A one-dimensional cluster ABCD with contact forces

The real line holds one particle A of mass 3, one particle B of mass 1, one particle C of mass 9 and one particle D of mass 1. H = Σpᵢ²/2mᵢ + Σgᵢⱼδ(xᵢ − xⱼ) over six pairs (ħ = 1), where g(AB) = −2, g(AC) = −2, g(AD) = −2, g(BC) = 1, g(BD) = 0 and g(CD) = −2. Is ABCD stable, and where is the bottom E of its spectrum?

Decimal bounds, including those on the margin of stability, are rounded outwards (lower ones down, upper ones up). Percentages come from the printed bounds.

A pair of reduced mass μ has the cusp exp(−κ|x|), with κ = −μg: κ(AB) = 2 × 3/4 = 3/2, κ(AC) = 2 × 9/4 = 9/2, κ(AD) = 2 × 3/4 = 3/2, κ(BC) = −1 × 9/10 = −9/10, κ(BD) = 0 × 1/2 = 0 and κ(CD) = 2 × 9/10 = 9/5. So AB is bound at −½ × 3/2 × 2 = −3/2, AC is bound at −½ × 9/2 × 2 = −9/2, AD is bound at −½ × 3/2 × 2 = −3/2 and CD is bound at −½ × 9/5 × 2 = −9/5.

Hall–Post: the internal kinetic energy is the sum of the pairs' relative ones with weights (mᵢ + mⱼ)/14, and each weight divides that pair's energy. Dropping the BC repulsion leaves E ≥ −(3/2)/(2/7) − (9/2)/(6/7) − (3/2)/(2/7) − (9/5)/(5/7) = −1827/100 = −18.2700.

Barta: E is at least the least Hψ/ψ of any positive ψ. The product ψ of the six cusps cancels every δ, and decays in each gap at the rate a = Σκ of the pairs spanning it. With vᵢ = −∂ᵢ ln ψ/mᵢ, the twelve orderings up to reflection have
ordering | a | v | Hψ/ψ = −Σ½mv² | probability, rounded to sum to 1
ABCD | 15/2, 51/10, 33/10 | −5/2, 12/5, 1/5, 33/10 | −447/25 | 0.0181
ABDC | 15/2, 51/10, 27/5 | −5/2, 12/5, −3/10, 3/5 | −348/25 | 0.0111
ACBD | 15/2, 39/10, 33/10 | −5/2, 2/5, 3/5, 33/10 | −393/25 | 0.0237
ACDB | 15/2, 39/10, 3/5 | −5/2, 2/5, 33/10, 3/5 | −393/25 | 0.1305
ADBC | 15/2, 39/5, 27/5 | −5/2, −3/10, 12/5, 3/5 | −348/25 | 0.0073
ADCB | 15/2, 39/5, 3/5 | −5/2, −3/10, 4/5, 3/5 | −312/25 | 0.0652
BACD | 3/5, 51/10, 33/10 | −3/5, −3/2, 1/5, 33/10 | −459/50 | 0.2267
BADC | 3/5, 51/10, 27/5 | −3/5, −3/2, −3/10, 3/5 | −261/50 | 0.1386
BCAD | 3/5, 39/5, 33/10 | −3/5, −4/5, 3/2, 33/10 | −297/25 | 0.1482
BDAC | 3/5, 39/10, 27/5 | −3/5, −33/10, −1/2, 3/5 | −381/50 | 0.1812
CABD | 27/5, 39/10, 33/10 | −3/5, 1/2, 3/5, 33/10 | −381/50 | 0.0329
CBAD | 27/5, 39/5, 33/10 | −3/5, −12/5, 3/2, 33/10 | −333/25 | 0.0165
The least value, in ABCD, proves E ≥ −447/25 = −17.8800. The probabilities go as 1/Πa, and averaging with their unrounded values gives E ≤ −10.2339.

The v need not be a gradient. Squaring ∂ᵢ + mᵢvᵢ proves E ≥ −max Σ½mv² whenever the separation speeds of two neighbours, before and after their exchange, add up to at least −2g: 4 for AB, 4 for AC, 4 for AD, −2 for BC, 0 for BD and 4 for CD. The optimum rounds to this, with v reversed and negated in mirror images.
ordering | v | Σ½mv²
ABCD | −1.83, 2.34, 0.08, 2.48 | 10.86515
ABDC | −2.16, 1.82, −0.97, 0.63 | 10.9111
ACBD | −2.07, 0.32, 0.58, 2.76 | 10.86515
ACDB | −1.96, 0.23, 3.01, 0.83 | 10.87495
ADBC | −2.12, −0.29, 2.5, 0.46 | 10.86085
ADCB | −2.31, −0.48, 0.74, 0.78 | 10.88775
BACD | −1.49, −1.66, 0.36, 3.18 | 10.88285
BADC | −1.93, −1.91, −0.3, 0.88 | 10.8644
BCAD | −0.73, −0.72, 1.26, 3.43 | 10.8631
BDAC | −1.14, −3.37, −0.98, 0.83 | 10.8689
CABD | −0.8, 0.81, 1.28, 3.51 | 10.8434
CBAD | −0.45, −2.46, 1.07, 3.24 | 10.9032
In BACD, for instance, BA has −0.17 + 4.17 = 4 with ABCD, AC has 2.02 + 1.98 = 4 with BCAD and CD has 2.82 + 1.18 = 4 with BADC. Hence E ≥ −10.9111.

For an upper bound, let the rate in a gap depend freely on the two groups that it separates: a = 6.8 for A–BCD, 0.99 for B–ACD, 6.5 for C–ABD, 3.3 for D–ABC, 6 for AB–CD, 4.1 for AC–BD and 7.5 for AD–BC.
ordering | probability | v | Σ½mv² | contacts Σga
ABCD | 0.0292 | −34/15, 0.8, 0.3, 3.3 | 13.88 | −13.6 + 6 − 6.6 = −14.2
ABDC | 0.0148 | −34/15, 0.8, −0.5, 13/18 | 10.50 | −13.6 − 13 = −26.6
ACBD | 0.0427 | −34/15, 0.3, 0.8, 3.3 | 13.88 | −13.6 + 4.1 = −9.5
ACDB | 0.1425 | −34/15, 0.3, 3.11, 0.99 | 13.44 | −13.6 − 8.2 = −21.8
ADBC | 0.0119 | −34/15, −0.7, 1, 13/18 | 10.80 | −13.6 + 6.5 = −7.1
ADCB | 0.0779 | −34/15, −0.7, 217/300, 0.99 | 10.80 | −13.6 − 15 + 0.99 = −27.61
BACD | 0.2006 | −0.99, −1.67, 0.3, 3.3 | 10.52 | −1.98 − 12 − 6.6 = −20.58
BADC | 0.1018 | −0.99, −1.67, −0.5, 13/18 | 7.146 | −1.98 − 12 − 13 = −26.98
BCAD | 0.1605 | −0.99, −217/300, 1.4, 3.3 | 11.23 | 0.99 − 15 − 6.6 = −20.61
BDAC | 0.1490 | −0.99, −3.11, −0.8, 13/18 | 8.633 | −8.2 − 13 = −21.2
CABD | 0.0447 | −13/18, 0.8, 0.8, 3.3 | 9.072 | −13 − 8.2 = −21.2
CBAD | 0.0244 | −13/18, −1, 1.4, 3.3 | 11.23 | 6.5 − 15 − 6.6 = −15.1
The unrounded entries give E ≤ −10.5694, and sums of 3, 8 and 24 such functions give −10.6160, −10.6734 and −10.6878 (1.2 s).

Against E ≤ −10.6878, relative gaps are 71% for Hall–Post, 67% for Barta and 1.7% for the unrounded v, whose bound is −10.8731 (20 ms). Dropping the BC repulsion lowers that to −11.861. Uncertified, the optimum's multipliers (and the trial state) give probability 0.186 (0.196) to BACD, 0.166 (0.166) to BCAD and 0.159 (0.150) to ACDB, the trial state's three likeliest orderings, while ⟨δ⟩ is 1.23 (1.07) for AB, 4.86 (4.90) for AC, 2.47 (2.44) for AD, 0.69 (0.78) for BC, 0.76 (0.76) for BD and 2.65 (2.65) for CD.

The same bound on the fragments gives thresholds of at least −10.1129 for B + ACD, at least −5.3575 for D + ABC, −9/2 for AC + BD, −33/10 for AB + CD, at least −3.0484 for C + ABD, at least −1.8001 for A + BCD and −3/2 for AD + BC. So ABCD is stable, by at least 0.5749, or about 5.4% of |E|.